Raising a lower bound with T1 and T2 operators, a few at a time: two empty orbitals and two lone pairs of the molecule O=C1C=CO1 with its O1–C2 bond stretched to 3.00 Å

The molecule C₃H₂O₂ (SMILES O=C1C=CO1, with its heavy atoms numbered from the left), with its O1–C2 bond stretched from 1.18 to 3.00 Å. It lies in the xy plane. We keep 4 electrons in 4 localized RHF/6-31G* orbitals, and freeze the other 32. Filled in the mean field: 1 = sp(C2), 2 = pz(O1). Empty: 3 = p(O1), 4 = pz(C2).

Let a_p and b_p remove an up and a down electron from orbital p, and E_pq = a_p†a_q + b_p†b_q. Then H = Σ h_pq E_pq + ½ Σ (pq|rs) (E_pq E_rs − δ_qr E_ps) is defined by these rounded integrals, with h_pq = h_qp and (pq|rs) = (qp|rs) = (rs|pq). Any others are set to zero. That can drop small repulsion integrals. With that and the rounding, this H is only a model of the active space. Energies are in millihartree.
h11 = −1567, h22 = −1755, h33 = −1767, h44 = −1161, h13 = −38, h24 = 4
(11|11) = 652, (11|22) = 208, (11|33) = 227, (11|44) = 535, (22|22) = 801, (22|33) = 716, (22|44) = 168, (33|33) = 791, (33|44) = 180, (44|44) = 579
(13|13) = 13, (14|14) = 80, (23|23) = 40
(11|13) = −53, (11|24) = 3, (22|13) = 47, (22|24) = −8, (33|13) = 52, (33|24) = −7, (44|13) = −45, (44|24) = 3
(12|23) = 4, (14|34) = −9

E₀ is the lowest energy of this finite-basis H for 4 electrons with total spin 0. ⟨H⟩ is linear in the moments γ_pq = ⟨E_pq⟩ and Γ(pq|rs) = ⟨E_pq E_rs⟩ − δ_qr γ_ps, the spin-free one- and two-electron reduced density matrices (RDMs). As H is real, we can take the state to be real, with γ_pq = γ_qp and Γ(pq|rs) = Γ(rs|pq) = Γ(qp|sr). Minimizing ⟨H⟩ over all values of the moments that meet a chosen set of necessary conditions is a semidefinite program, and gives a lower bound (the variational 2-RDM method, or bootstrap).

Our operators are the excitations E_pq, the triplet excitations M_pq = √6 b_p†a_q, the singlet pairs S_pq = b_q a_p + b_p a_q, the triplet pairs T_pq = √6 a_q a_p, the hole pairs S† and T†, and c_p = √2 a_p and c†. The square roots only clear fractions. Averaging a state over all directions of its spin leaves γ and Γ unchanged, so we always do so, for trial states too. Then γ and Γ determine the averages of our operators' products, through ⟨a_p†a_q⟩ = γ_pq/2, ⟨a_p†b_r†b_s a_q⟩ = [2Γ(pq|rs) + Γ(ps|rq)]/6 and ⟨a_p†a_r†a_s a_q⟩ = [Γ(pq|rs) − Γ(ps|rq)]/6, and the same with a and b exchanged.

The N-representability conditions that we impose are:
- Sum rules, two for the number of electrons and one for the total spin: Σ γ_pp = 4, Σ_r Γ(pq|rr) = 3γ_pq and Σ_r Γ(pr|rq) = 0.
- The square O†O has ⟨O†O⟩ ≥ 0 for every real combination O of the operators in a chosen basis, so that their moment matrix ⟨A†B⟩ is positive semidefinite. It has a block for each type of operator, and the constant 1 counts as type E. Complete blocks give the P (S, T), Q (S†, T†) and G (E, M) conditions.

For a cubic operator O, the three-body terms cancel in the anticommutator {O†, O} = O†O + OO†, which we take as its square. So ⟨{O†, O}⟩ ≥ 0 is one more condition on the same moments (Erdahl). Cubic operators in the basis get blocks of their own, with entries ⟨{A†, B}⟩. The blocks Ec and Ma hold the products E_pq c_r (spin 1/2) and M_pq a_r (spin 3/2), and if complete they give the T2 condition. Sc and Ta hold S_pq c_r (spin 1/2) and T_pq a_r (spin 3/2), and give T1. Not all are independent, as S_pq c_r + S_qr c_p + S_rp c_q = 0.

This H is small enough to diagonalize, so we do that first. To make a trial state, we take the main kets of the exact lowest state, and optimize and round their amplitudes. This trial state, which we don't normalize, gives an upper bound. In its kets, pq creates the singlet pair a_p†b_q† + a_q†b_p†, and pp creates a_p†b_p†.
ψ = 500|11 22⟩ − 413|11 33⟩ − 68|22 44⟩ + 58|33 44⟩ + 9|13 44⟩ − 4|13 22⟩ − 3|22 33⟩ − 2|11 24⟩ − 2|13 24⟩
Its energy is U ≈ −4403.056, and its correlation energy, counted from its first ket, is 44. The orbitals hold 1.96, 1.19, 0.81 and 0.04 electrons. By the gap we mean U minus the lower bound, and by a gain or loss a rise or fall of the lower bound. We also use E₀ to judge our progress and decide when to stop.

We start with every linear and quadratic operator in the basis. The bound is then −4403.730.

At each step we look for single operators or small groups that would rule out the current minimizer, and shortlist them, mainly by cheap estimates that use ψ. We try each candidate by solving again, and keep the one that raises the bound most per operator. Those that we show or work through are picked afterwards: the winner, and a sample that favours large gains and violations. Choices are made before rounding, and ties or very near ties are broken arbitrarily. Gains, losses and computed bounds follow from the rounded gaps, so a very small gain or loss shows as zero. Moments, matrix entries, weights and other diagnostics are each rounded from unrounded values, so they can disagree in the last digits, or show as zero when small. Numbers are computed in floating point unless they are called proved. Proved bounds are rounded outwards, and the windows between them come from the printed numbers, as do percentages. By the minimizer we mean the optimal moments, taken near their analytic centre if they aren't unique.

The dual solution is a certificate: it writes ⟨H⟩ as the bound plus nonnegative terms, such as weighted squares. A term's slack is its value in ψ, so the slacks add up to the gap and show where the bound, or ψ, falls short. In a tight certificate, an operator's square can therefore have a large weight only if the operator nearly annihilates ψ. A certificate's split into squares isn't unique, so squares that we quote in different places can come from different splits. If a square averages to −v at the minimizer, forcing it up to zero should raise the bound by about kv²/2, where k is its stiffness. A new operator often gains more than that, since it allows other squares too. One extra solve gives the stiffness of every square: 1/k = gᵀ(∇²Φ)⁻¹g, where g is the gradient of that average with respect to the independent moments, and Φ = −μ Σ log det is the interior-point solver's barrier, summed over the blocks and scalar inequalities, at the central path's point with μ = gap/200.

Step 1. The gap is 0.674. We try 22 candidates, and show 8.
Terms with most slack, taking at most one from each block: the square of S11† − 0.26 S13† + 0.14 S44† + 0.04 S33† + … with weight 69 has 0.31; the square of M14 + 0.5 M34 − 0.43 M12 − 0.14 M41 + … with weight 4.2 has 0.13.
(a) The minimizer has Γ(11|33) = 1.53 (1.59 in ψ). For A = S33c1, B = S22c1 and C = S44c1,
⟨{A†, A}⟩ = 8 − 4γ11 − 8γ33 + 4Γ(11|33) + 4Γ(33|33) = 3.052
⟨{A†, B}⟩ = 4Γ(23|23) = −3.878, ⟨{B†, B}⟩ = 8 − 4γ11 − 8γ22 + 4Γ(11|22) + 4Γ(22|22) = 4.86
⟨{A†, C}⟩ = 4Γ(34|34) = 0.044, ⟨{B†, C}⟩ = 4Γ(24|24) = −0.039, ⟨{C†, C}⟩ = 8 − 4γ11 − 8γ44 + 4Γ(11|44) + 4Γ(44|44) = 0.00
So O = A + 0.8B − 0.5C has ⟨{O†, O}⟩ = −0.055, against 0.013 in ψ.
Adding S22c1, S33c1 and S44c1 would give the enlarged matrix the lowest eigenvalue −0.028, whose eigenvector's square has stiffness 310, which suggests a gain of 0.12. They gain 0.111, though none of them helps alone.
(b) The minimizer has Γ(11|33) = 1.53 (1.59 in ψ). For A = S33c1 and B = S22c1,
⟨{A†, A}⟩ = 8 − 4γ11 − 8γ33 + 4Γ(11|33) + 4Γ(33|33) = 3.052
⟨{A†, B}⟩ = 4Γ(23|23) = −3.878, ⟨{B†, B}⟩ = 8 − 4γ11 − 8γ22 + 4Γ(11|22) + 4Γ(22|22) = 4.864
So O = A + 0.8B has ⟨{O†, O}⟩ = −0.040, against 0.013 in ψ.
Adding S22c1 and S33c1 would give eigenvalue −0.024 and stiffness 300, so we expect 0.086. They gain 0.081, though neither helps alone.
(c) The minimizer has Γ(11|22) = 2.38 (2.33 in ψ). For A = E12c2 and B = E13c3,
⟨{A†, A}⟩ = γ11 − Γ(11|22) + Γ(22|22) = 0.758
⟨{A†, B}⟩ = Γ(23|23) = −0.9694, ⟨{B†, B}⟩ = γ11 − Γ(11|33) + Γ(33|33) = 1.223
So O = A + 0.8B has ⟨{O†, O}⟩ = −0.010, against 0.0035 in ψ.
Adding E12c2 and E13c3 would give eigenvalue −0.0064 and stiffness 9400, so we expect 0.19. They gain 0.120, though neither helps alone.
Gains from other candidates: M21a4 → 0.010; M21a4, M23a4 and M32a4 → 0.143; M32a3 → 0.008; S22c1, S22c3 and S33c1 → 0.143; S22c3 and S23c4 → 0.014.
We keep E12c2 and E13c3. To see why E12c2 and E13c3 go together, note that (E12c2)†|11 33⟩ = (E13c3)†|11 22⟩. These kets have amplitudes −413 and 500 in ψ, so they cancel in the adjoint of E12c2 + 0.83 E13c3. Its square averages to 0.0024 in ψ, against 0.82 for E12c2 alone. The new certificate has E13c3 in the square of E12c2 + 0.81 E13c3, with weight 18, and its cross terms with E13c3 supply 29 of the coefficient 40 of Γ(23|23) in ⟨H⟩.

Step 2. The gap is 0.554. We try 35 candidates, and show 6.
The minimizer has Γ(22|22) = 1.157 (1.188 in ψ) and Γ(33|33) = 0.796 (0.811 in ψ). For A = E12c2, B = E13c3 and C = E33c1,
⟨{A†, A}⟩ = γ11 − Γ(11|22) + Γ(22|22) = 0.7768
⟨{A†, B}⟩ = Γ(23|23) = −0.9561, ⟨{B†, B}⟩ = γ11 − Γ(11|33) + Γ(33|33) = 1.1769
⟨{A†, C}⟩ = 0, ⟨{B†, C}⟩ = −2Γ(13|13) = 0.111, ⟨{C†, C}⟩ = 2γ33 + 2Γ(33|33) = 3.22
So O = A + 0.8B − 0.03C has ⟨{O†, O}⟩ = −0.0022, against 0.0058 in ψ.
Adding E33c1 would give eigenvalue −0.0015 and stiffness 57000, so we expect 0.064. It gains 0.041.
Other candidates:
add | lowest eigenvector of the enlarged matrix | eigenvalue −v | eigenvector's square in ψ | k | kv²/2 | gain
M11a3, M21a4, M31a3 | 0.7 M21a4 − 0.5 M11a3 − 0.5 M31a3 | −0.041 | 0.0008 | 71 | 0.060 | 0.049
S12c3, S34c1 | 0.9 S34c1 − 0.5 S12c3 | −0.028 | 0.0005 | 100 | 0.039 | 0.031
S12c4, S22c3, S23c4 | 0.8 S22c3 + 0.5 S23c4 + 0.4 S12c4 | −0.048 | 0.0009 | 41 | 0.047 | 0.046
S23c1, S34c1 | 0.9 S34c1 + 0.4 S23c1 | −0.039 | 0.0005 | 39 | 0.030 | 0.032
S34c1 | S34c1 | −0.011 | 0.0005 | 130 | 0.008 | 0.010
We keep E33c1, which takes two electrons from sp(C2) and p(O1) and puts one into p(O1).

Step 3. The gap is 0.513. We try 39 candidates, and show 5.
Gains from some candidates: E11c1 → 0.023; E14c2 → 0.006; E22c1 → 0.022; M11a3, M21a4 and M31a3 → 0.054; S23c1 and S34c1 → 0.030.
A larger group can help where its members can't. So when progress is slow, we may also add many of a block's operators at once, and repeatedly drop those that the certificate needs least. Of the groups along the way that are small enough for one step (never over 14) and keep over 15% of the gain that the pruning starts with, we take the one that gains most per operator. Blocks that are hardly violated or lack fewer than four operators are left out. A dash means that the operators added gain too little to be worth pruning, or that pruning left no such group.
block | lowest eigenvalue if complete | missing operators | gain from all | group left by pruning | its gain | per operator
Ec | −0.046 | 61 | 0.472 | E11c1, E11c3, E13c1, E21c2, E22c1, E31c3, E33c3, E34c4, E44c1 | 0.284 | 0.032
Ma | −0.067 | 24 | 0.460 | M12a3, M13a4, M21a4, M22a4, M31a2, M31a4, M33a4 | 0.270 | 0.039
Sc | −0.069 | 24 | 0.460 | S11c4, S13c4, S22c4 | 0.296 | 0.099
We keep S11c4, S13c4 and S22c4.

Step 4. The gap is 0.217. We try 38 candidates, and show 11.
Slack in each block or other part of the certificate, leaving out any that rounds to zero: E 0.044, M 0.019, S 0.010, S† 0.019, Ec 0.043, Sc 0.082.
Terms with most slack: the square of S11c4 − 0.33 S13c4 − 0.03 S22c4 with weight 50 has 0.08; the square of E12c2 + 0.82 E13c3 + … with weight 16 has 0.043; the square of E22 + E33 + 0.16 E13 − 2 + … with weight 276 has 0.039.
(a) The minimizer has Γ(24|42) = −0.015 (−0.022 in ψ; coefficient 0 in ⟨H⟩). For A = M42a4,
⟨{A†, A}⟩ = 3γ44 − Γ(22|44) − 2Γ(24|42) − 3Γ(44|44) = −0.0043
So O = A has ⟨{O†, O}⟩ = −0.0043, against 0 in ψ.
Adding M42a4 would give eigenvalue −0.0043 and stiffness 300, so we expect 0.003. It gains 0.003.
(b) The minimizer has Γ(33|44) = 0.041 (0.032 in ψ) and Γ(23|32) = 0.011 (0.000 in ψ; coefficient 40 in ⟨H⟩, counting every term with this moment). For A = M42a3 and B = M12a4,
⟨{A†, A}⟩ = 3γ44 + Γ(22|33) − 2Γ(22|44) − Γ(23|32) − Γ(24|42) − 2Γ(33|44) − Γ(34|43) = 0
⟨{A†, B}⟩ = −3Γ(14|34) = −0.051, ⟨{B†, B}⟩ = 3γ11 − 2Γ(11|22) − 2Γ(11|44) − Γ(12|21) − Γ(14|41) + Γ(22|44) − Γ(24|42) = 2.42
So O = A + 0.02B has ⟨{O†, O}⟩ = −0.0011, against 0.00023 in ψ.
Adding M12a4 and M42a3 would give eigenvalue −0.0011 and stiffness 29000, so we expect 0.018. They gain 0.021, though neither helps alone.
(c) The minimizer has Γ(22|22) = 1.176 (1.188 in ψ) and Γ(33|33) = 0.798 (0.811 in ψ). For A = E12c2, B = E13c3, C = E21c2 and D = E33c1,
⟨{A†, A}⟩ = γ11 − Γ(11|22) + Γ(22|22) = 0.79594
⟨{A†, B}⟩ = Γ(23|23) = −0.96833, ⟨{B†, B}⟩ = γ11 − Γ(11|33) + Γ(33|33) = 1.17888
⟨{A†, C}⟩ = Γ(12|12) = 0.0215, ⟨{B†, C}⟩ = 0, ⟨{C†, C}⟩ = 2γ22 + Γ(11|22) + 2Γ(12|21) − Γ(22|22) = 1.20
⟨{A†, D}⟩ = 0, ⟨{B†, D}⟩ = −2Γ(13|13) = 0.052, ⟨{C†, D}⟩ = −Γ(22|33) = −0.01, ⟨{D†, D}⟩ = 2γ33 + 2Γ(33|33) = 3.22
So O = A + 0.82B − 0.02C − 0.01D has ⟨{O†, O}⟩ = −0.00036, against 0.0029 in ψ.
Adding E21c2 would give eigenvalue −0.00023 and stiffness 410000, so we expect 0.011. It gains 0.005.
Gains from other candidates: E11c1 → 0.005; E22c1 → 0.006; M11a3 → 0.008; M11a3 and M31a3 → 0.009; S12c3 → 0.008; S12c4 and S23c4 → 0.007; S13c2 → 0.004; S34c1 → 0.003.
We keep M12a4 and M42a3. Note that (M42a3)†|13 44⟩ = (M12a4)†|11 33⟩. These kets have amplitudes 9 and −413 in ψ, so they cancel in the adjoint of M42a3 + 0.022 M12a4. Its square averages to 0.00021 in ψ, against 0.0015 for M42a3 alone. The new certificate has M12a4 in the square of M42a3 + 0.021 M12a4, with weight 39, and its cross terms with M12a4 supply −4.8 of the coefficient −18 of Γ(14|34) in ⟨H⟩.

Step 5. The gap is 0.196. We try 49 candidates, and show 11.
(a) The minimizer has Γ(13|33) = 0.012 (0.002 in ψ; coefficient 104 in ⟨H⟩) and Γ(13|31) = −0.788 (−0.795 in ψ; coefficient 13 in ⟨H⟩). For A = M11a3, B = M21a4 and C = M31a3,
⟨{A†, A}⟩ = 3γ11 − 3Γ(11|11) − Γ(11|33) − 2Γ(13|31) = −0.006
⟨{A†, B}⟩ = −2Γ(12|43) − Γ(13|42) = 0.004, ⟨{B†, B}⟩ = 3γ22 − 2Γ(11|22) + Γ(11|44) − Γ(12|21) − Γ(14|41) − 2Γ(22|44) − Γ(24|42) = 0.003
⟨{A†, C}⟩ = 3γ13 − 3Γ(11|13) − 3Γ(13|33) = −0.024, ⟨{B†, C}⟩ = −2Γ(23|34) − Γ(24|33) = 0.029, ⟨{C†, C}⟩ = 3γ33 − Γ(11|33) − 2Γ(13|31) − 3Γ(33|33) = 0.05
So O = A − 0.8B + 0.6C has ⟨{O†, O}⟩ = −0.049, against 0.0009 in ψ.
Adding M11a3, M21a4 and M31a3 would give eigenvalue −0.024 and stiffness 76, so we expect 0.022. They gain 0.039, and separately they gain 0.009, 0.009 and 0.005.
(b) The minimizer has Γ(12|21) = −1.172 (−1.166 in ψ; coefficient 0 in ⟨H⟩). For A = E21c4,
⟨{A†, A}⟩ = 2γ22 + Γ(11|44) + 2Γ(12|21) − Γ(22|44) = −0.0032
So O = A has ⟨{O†, O}⟩ = −0.0032, against 0.0010 in ψ.
Adding E21c4 would give eigenvalue −0.0032 and stiffness 360, so we expect 0.002. It gains 0.003.
Gains from other candidates: E34c1 → 0.001; M11a3 → 0.009; M22a4 and M42a4 → 0.011; M42a4 → 0.002; S12c4, S22c3 and S23c4 → 0.018; S14c3 → 0.003; S23c1, S33c2 and S34c1 → 0.036; S33c2 → 0.009; S33c4 → 0.008.
We keep M11a3, M21a4 and M31a3. Since M21a4 takes an electron from the nearly empty pz(C2), and its adjoint puts an electron into the nearly full sp(C2), both nearly annihilate ψ, and its square averages to only 0.0015 there. The new certificate has M21a4 in the square of M42a3 + 0.24 M21a4 + 0.03 M12a4 + 0.03 M11a3 + …, with weight 43.

Step 6. The gap is 0.157. We try 42 candidates, and show 13.
Slack by part: E 0.036, M 0.014, S 0.010, S† 0.024, T 0.001, T† 0.001, Ec 0.030, Ma 0.005, Sc 0.036.
(a) The minimizer has Γ(33|33) = 0.805 (0.811 in ψ). For A = S33c2,
⟨{A†, A}⟩ = 8 − 4γ22 − 8γ33 + 4Γ(22|33) + 4Γ(33|33) = −0.0036
So O = A has ⟨{O†, O}⟩ = −0.0036, against 0.00024 in ψ.
Adding S33c2 would give eigenvalue −0.0042 and stiffness 560, so we expect 0.005. It gains 0.020.
(b) The minimizer has Γ(33|44) = 0.044 (0.032 in ψ). For A = M43a4 and B = M42a3,
⟨{A†, A}⟩ = 3γ44 − Γ(33|44) − 2Γ(34|43) − 3Γ(44|44) = −0.0021
⟨{A†, B}⟩ = Γ(23|34) − Γ(24|33) + 3Γ(24|44) = −0.0030, ⟨{B†, B}⟩ = 3γ44 + Γ(22|33) − 2Γ(22|44) − Γ(23|32) − Γ(24|42) − 2Γ(33|44) − Γ(34|43) = 0.001
So O = A + 0.6B has ⟨{O†, O}⟩ = −0.0053, against 0.00027 in ψ.
Adding M43a4 would give eigenvalue −0.0040 and stiffness 1000, so we expect 0.008. It gains 0.019.
(c) The minimizer has Γ(33|44) = 0.044 (0.032 in ψ) and Γ(22|33) = 0.0029 (0.0003 in ψ). For A = M32a4 and B = M23a4,
⟨{A†, A}⟩ = 3γ33 − 2Γ(22|33) + Γ(22|44) − Γ(23|32) − Γ(24|42) − 2Γ(33|44) − Γ(34|43) = 2.4047
⟨{A†, B}⟩ = −3Γ(23|23) = 2.9355, ⟨{B†, B}⟩ = 3γ22 − 2Γ(22|33) − 2Γ(22|44) − Γ(23|32) − Γ(24|42) + Γ(33|44) − Γ(34|43) = 3.5778
So O = A − 0.82B has ⟨{O†, O}⟩ = −0.0038, against 0.0069 in ψ.
Adding M23a4 and M32a4 would give eigenvalue −0.0034 and stiffness 5600, so we expect 0.032. They gain 0.047, and separately they gain 0.000 and 0.000.
Gains from other candidates: E44c3 → 0.003; M22a3 → 0.019; M23a4, M32a4 and M41a4 → 0.057; M41a4 → 0.004; S11c2 → 0.003; S12c3 → 0.005; S22c1 and S33c1 → 0.014; S24c1 → 0.002; S24c1 and S44c1 → 0.016; S34c1 → 0.006.
We keep M23a4 and M32a4. Note that (M32a4)†|11 33⟩ = −(M23a4)†|11 22⟩. These kets have amplitudes −413 and 500 in ψ, so they cancel in the adjoint of M32a4 − 0.83 M23a4. Its square averages to 0.007 in ψ, against 2.5 for M32a4 alone. The new certificate has M23a4 in the square of M42a3 + 0.47 M32a4 − 0.39 M23a4 − 0.08 M21a4 + …, with weight 24, and its cross terms with M23a4 supply 26 of the coefficient 40 of Γ(23|23) in ⟨H⟩.

Step 7. The gap is 0.110. We try 22 candidates, and show 7.
Slack by part: E 0.037, M 0.010, S 0.007, S† 0.009, T 0.001, T† 0.001, Ma 0.025, Sc 0.020.
Terms with most slack: the square of E22 + E33 + 0.17 E13 − 2 + … with weight 225 has 0.033; the square of M42a3 + 0.4 M32a4 − 0.33 M23a4 + 0.03 M31a3 + … with weight 31 has 0.024; the square of S11c4 − 0.33 S13c4 + … with weight 53 has 0.020.
add | eigenvector | −v | in ψ | k | kv²/2 | gain
M22a3 | 0.7 M22a3 + 0.5 M32a4 − 0.4 M23a4 + 0.3 M42a3 + … | −0.0068 | 0.0014 | 180 | 0.004 | 0.011
M41a4 | 0.7 M41a4 − 0.6 M21a4 − 0.2 M42a3 − 0.2 M11a3 + … | −0.0025 | 0.00091 | 3000 | 0.009 | 0.010
M43a4 | 0.7 M43a4 + 0.4 M32a4 − 0.4 M23a4 + 0.3 M42a3 + … | −0.0070 | 0.0011 | 180 | 0.004 | 0.011
S13c2 | 0.9 S11c4 + 0.4 S13c2 − 0.3 S13c4 − 0.03 S22c4 | −0.00047 | 0.0010 | 4300 | <0.001 | 0.006
S24c1, S44c1 | 0.7 S24c1 + 0.7 S44c1 | −0.0033 | 0.00052 | 1100 | 0.006 | 0.006
S33c4 | 0.7 S11c4 − 0.5 S13c4 − 0.4 S22c4 − 0.3 S33c4 | −0.0011 | 0.00062 | 12000 | 0.007 | 0.017
S44c2 | 0.9 S11c4 − 0.5 S13c4 + 0.011 S44c2 + … | −0.00027 | 0.00078 | 46000 | 0.002 | 0.005
We keep S33c4, which takes three electrons from p(O1) and pz(C2). The new certificate has S33c4 in the square of S11c4 − 0.34 S13c4 − 0.12 S22c4 − 0.09 S33c4, with weight 53, and its cross terms with S33c4 supply −13 of the coefficient −76 of γ13 in ⟨H⟩.

Step 8. The gap is 0.093. We try 24 candidates, and show 11.
(a) The minimizer has Γ(23|43) = 0.011 (0.004 in ψ; coefficient 0 in ⟨H⟩). For A = M22a3, B = M32a4 and C = M23a4,
⟨{A†, A}⟩ = 3γ22 − 3Γ(22|22) − Γ(22|33) − 2Γ(23|32) = 0.001
⟨{A†, B}⟩ = −3Γ(23|43) = −0.033, ⟨{B†, B}⟩ = 3γ33 − 2Γ(22|33) + Γ(22|44) − Γ(23|32) − Γ(24|42) − 2Γ(33|44) − Γ(34|43) = 2.433
⟨{A†, C}⟩ = 3Γ(22|24) + Γ(23|34) − Γ(24|33) = −0.028, ⟨{B†, C}⟩ = −3Γ(23|23) = 2.942, ⟨{C†, C}⟩ = 3γ22 − 2Γ(22|33) − 2Γ(22|44) − Γ(23|32) − Γ(24|42) + Γ(33|44) − Γ(34|43) = 3.560
So O = A + 0.7B − 0.58C has ⟨{O†, O}⟩ = −0.012, against 0.0030 in ψ.
Adding M22a3 would give eigenvalue −0.0078 and stiffness 130, so we expect 0.004. It gains 0.015.
(b) The minimizer has Γ(12|34) = −0.026 (−0.004 in ψ; coefficient 0 in ⟨H⟩). For A = S12c3, B = S22c4, C = S13c4 and D = S33c4,
⟨{A†, A}⟩ = 4 − 2γ11 − 2γ22 − 2γ33 + 2Γ(11|22) + Γ(11|33) + 2Γ(12|21) + Γ(22|33) = 0.0017
⟨{A†, B}⟩ = 2Γ(12|34) = −0.05140, ⟨{B†, B}⟩ = 8 − 8γ22 − 4γ44 + 4Γ(22|22) + 4Γ(22|44) = 3.2458
⟨{A†, C}⟩ = γ24 − Γ(11|24) − Γ(12|41) + Γ(23|34) = 0.0001, ⟨{B†, C}⟩ = 4Γ(12|32) = −0.0510, ⟨{C†, C}⟩ = 4 − 2γ11 − 2γ33 − 2γ44 + 2Γ(11|33) + Γ(11|44) + 2Γ(13|31) + Γ(33|44) = 0.0036
⟨{A†, D}⟩ = −2Γ(13|24) − 2Γ(14|23) = 0.0597, ⟨{B†, D}⟩ = 4Γ(23|23) = −3.9220, ⟨{C†, D}⟩ = −4γ13 + 4Γ(13|33) + 2Γ(13|44) = 0.0592, ⟨{D†, D}⟩ = 8 − 8γ33 − 4γ44 + 4Γ(33|33) + 4Γ(33|44) = 4.7438
So O = A + 0.69B + 0.6C + 0.55D has ⟨{O†, O}⟩ = −0.0018, against 0.0026 in ψ.
Adding S12c3 would give eigenvalue −0.0011 and stiffness 720, so we expect less than 0.001. It gains 0.006.
Gains from other candidates: E32c2 and E42c3 → 0.000; M41a2 → 0.011; M41a4 → 0.011; M43a4 → 0.015; S13c2 → 0.005; S14c2 → 0.001; S14c2, S24c1 and S44c1 → 0.008; S24c1 and S44c1 → 0.007; S33c2 → 0.012.
We keep M22a3, which takes two electrons from pz(O1) and p(O1) and puts one into pz(O1).

Step 9. The gap is 0.078. We try 20 candidates.
Slack by part: E 0.023, M 0.001, S 0.008, S† 0.007, Ma 0.033, Sc 0.006.
As a check, we then solve for each operator not yet in block Ma, with these gains: M11a2 → 0.000; M11a4 → 0.000; M12a3 → 0.000; M13a4 → 0.000; M21a2 → 0.002; M21a3 → 0.000; M22a4 → 0.000; M31a2 → 0.000; M31a4 → 0.000; M32a3 → 0.000; M33a4 → 0.000; M41a2 → 0.010; M41a3 → 0.000; M41a4 → 0.002; M42a4 → 0.000; M43a4 → 0.000.
And for each not yet in block Sc: S11c2 → 0.004; S11c3 → 0.000; S12c3 → 0.001; S12c4 → 0.000; S13c2 → 0.000; S14c2 → 0.000; S14c3 → 0.002; S22c1 → 0.000; S22c3 → 0.000; S23c1 → 0.000; S23c4 → 0.000; S24c1 → 0.000; S24c3 → 0.000; S33c1 → 0.000; S33c2 → 0.003; S34c1 → 0.002; S34c2 → 0.000; S44c1 → 0.000; S44c2 → 0.000; S44c3 → 0.000.
The best of these is also the best of our candidates. We keep M41a2, which takes two electrons from sp(C2) and pz(O1) and puts one into pz(C2).

Step 10. The gap is 0.068. We try 22 candidates, and show 8.
Terms with most slack: the square of E22 + E33 + 0.17 E13 − 2 + … with weight 150 has 0.020; the square of M42a3 + 0.43 M21a4 + 0.18 M32a4 − 0.16 M23a4 + … with weight 52 has 0.015; the square of S11† + 0.28 S22† + 0.24 S33† + 0.14 S13† + … with weight 58 has 0.010.
(a) The minimizer has Γ(11|24) = −0.023 (−0.009 in ψ; coefficient 6 in ⟨H⟩) and Γ(13|31) = −0.791 (−0.795 in ψ; coefficient 13 in ⟨H⟩). For A = M11a3, B = M21a2, C = M21a4 and D = M31a3,
⟨{A†, A}⟩ = 3γ11 − 3Γ(11|11) − Γ(11|33) − 2Γ(13|31) = 0.00019
⟨{A†, B}⟩ = −2Γ(12|23) − Γ(13|22) = −0.00043, ⟨{B†, B}⟩ = 3γ22 − Γ(11|22) − 2Γ(12|21) − 3Γ(22|22) = 0.0071
⟨{A†, C}⟩ = −2Γ(12|43) − Γ(13|42) = 0.00004, ⟨{B†, C}⟩ = Γ(11|24) − Γ(12|41) − 3Γ(22|24) = −0.00185, ⟨{C†, C}⟩ = 3γ22 − 2Γ(11|22) + Γ(11|44) − Γ(12|21) − Γ(14|41) − 2Γ(22|44) − Γ(24|42) = 0.0014
⟨{A†, D}⟩ = 3γ13 − 3Γ(11|13) − 3Γ(13|33) = −0.00036, ⟨{B†, D}⟩ = −Γ(22|33) − 2Γ(23|32) = −0.00539, ⟨{C†, D}⟩ = −2Γ(23|34) − Γ(24|33) = 0.00022, ⟨{D†, D}⟩ = 3γ33 − Γ(11|33) − 2Γ(13|31) − 3Γ(33|33) = 0.0057
So O = A + 0.7B + 0.7C + 0.7D has ⟨{O†, O}⟩ = −0.00078, against 0.00045 in ψ.
Adding M21a2 would give eigenvalue −0.00084 and stiffness 13000, so we expect 0.005. It gains 0.005.
(b) The minimizer has γ44 = 0.0388 (0.0381 in ψ). For A = S11c4, B = S11c2 and C = S22c4,
⟨{A†, A}⟩ = 8 − 8γ11 − 4γ44 + 4Γ(11|11) + 4Γ(11|44) = 0.00060
⟨{A†, B}⟩ = −4γ24 + 4Γ(11|24) = −0.048, ⟨{B†, B}⟩ = 8 − 8γ11 − 4γ22 + 4Γ(11|11) + 4Γ(11|22) = 4.74
⟨{A†, C}⟩ = 4Γ(12|12) = 0.033, ⟨{B†, C}⟩ = −4Γ(12|14) = 0.01, ⟨{C†, C}⟩ = 8 − 8γ22 − 4γ44 + 4Γ(22|22) + 4Γ(22|44) = 3.24
So O = A + 0.01B − 0.01C has ⟨{O†, O}⟩ = −0.00022, against 0.00021 in ψ.
Adding S11c2 would give eigenvalue −0.00023 and stiffness 83000, so we expect 0.002. It gains 0.005.
Gains from other candidates: M11a2, M12a3 and M42a4 → 0.002; M41a4 → 0.005; S13c2 → 0.000; S14c2, S22c1 and S34c2 → 0.001; S14c3 → 0.004; S34c1 → 0.004.
We keep M21a2, which takes two electrons from sp(C2) and pz(O1) and puts one into pz(O1). The new certificate has M21a2 in the square of M42a3 + 0.84 M11a3 + 0.47 M31a3 + 0.42 M21a2 + …, with weight 8.5.

With 17 operators added, the bound is −4403.119 and the gap is 0.063. We stop here, because little is left to gain in this way.

To judge what completing one block would gain, we can add up kv²/2 over the negative eigenvectors that it would have at the last minimizer:
block | lowest eigenvalue | Σ kv²/2 | gain
Ec | −0.0018 | 0.021 | 0.041
Ma | −0.00044 | 0.005 | 0.010
Sc | −0.00058 | 0.005 | 0.010
Ta | 0 | 0 | 0.000
Completing every cubic block would leave a gap of 0.016.

The sum-of-squares certificate for the conditions that we chose, rounded to rational numbers and verified in exact arithmetic, proves E₀ ≥ −4403.119. These are some of its main squares:
weight | operator | slack
151 | E22 + E33 + 0.16 E13 − 2 + … | 0.019
85 | S44 + 0.18 S33 + 0.15 S22 + 0.14 S11 + … | 0.005
55 | S11† + 0.25 S22† + 0.21 S33† + 0.14 S44† + … | 0.011
61 | M42a3 + 0.3 M21a4 + 0.19 M32a4 − 0.16 M23a4 + … | 0.010
60 | S11c4 − 0.35 S13c4 − 0.12 S22c4 − 0.09 S33c4 | 0.005
3.2 | M22a3 − 0.24 M32a4 − 0.24 M21a2 + 0.23 M21a4 + … | 0.002
Since S11c4 takes an electron from the nearly empty pz(C2), and its adjoint puts an electron into the nearly full sp(C2), both nearly annihilate ψ, and its square averages to only 0.0002 there.

With the trial state, we have proved −4403.119 ≤ E₀ ≤ −4403.055, a window of 0.064, or 0.15% of ψ's correlation energy. Our earlier diagonalization gave E₀ ≈ −4403.069, so the lower bound is off by 0.050 and the upper by 0.014.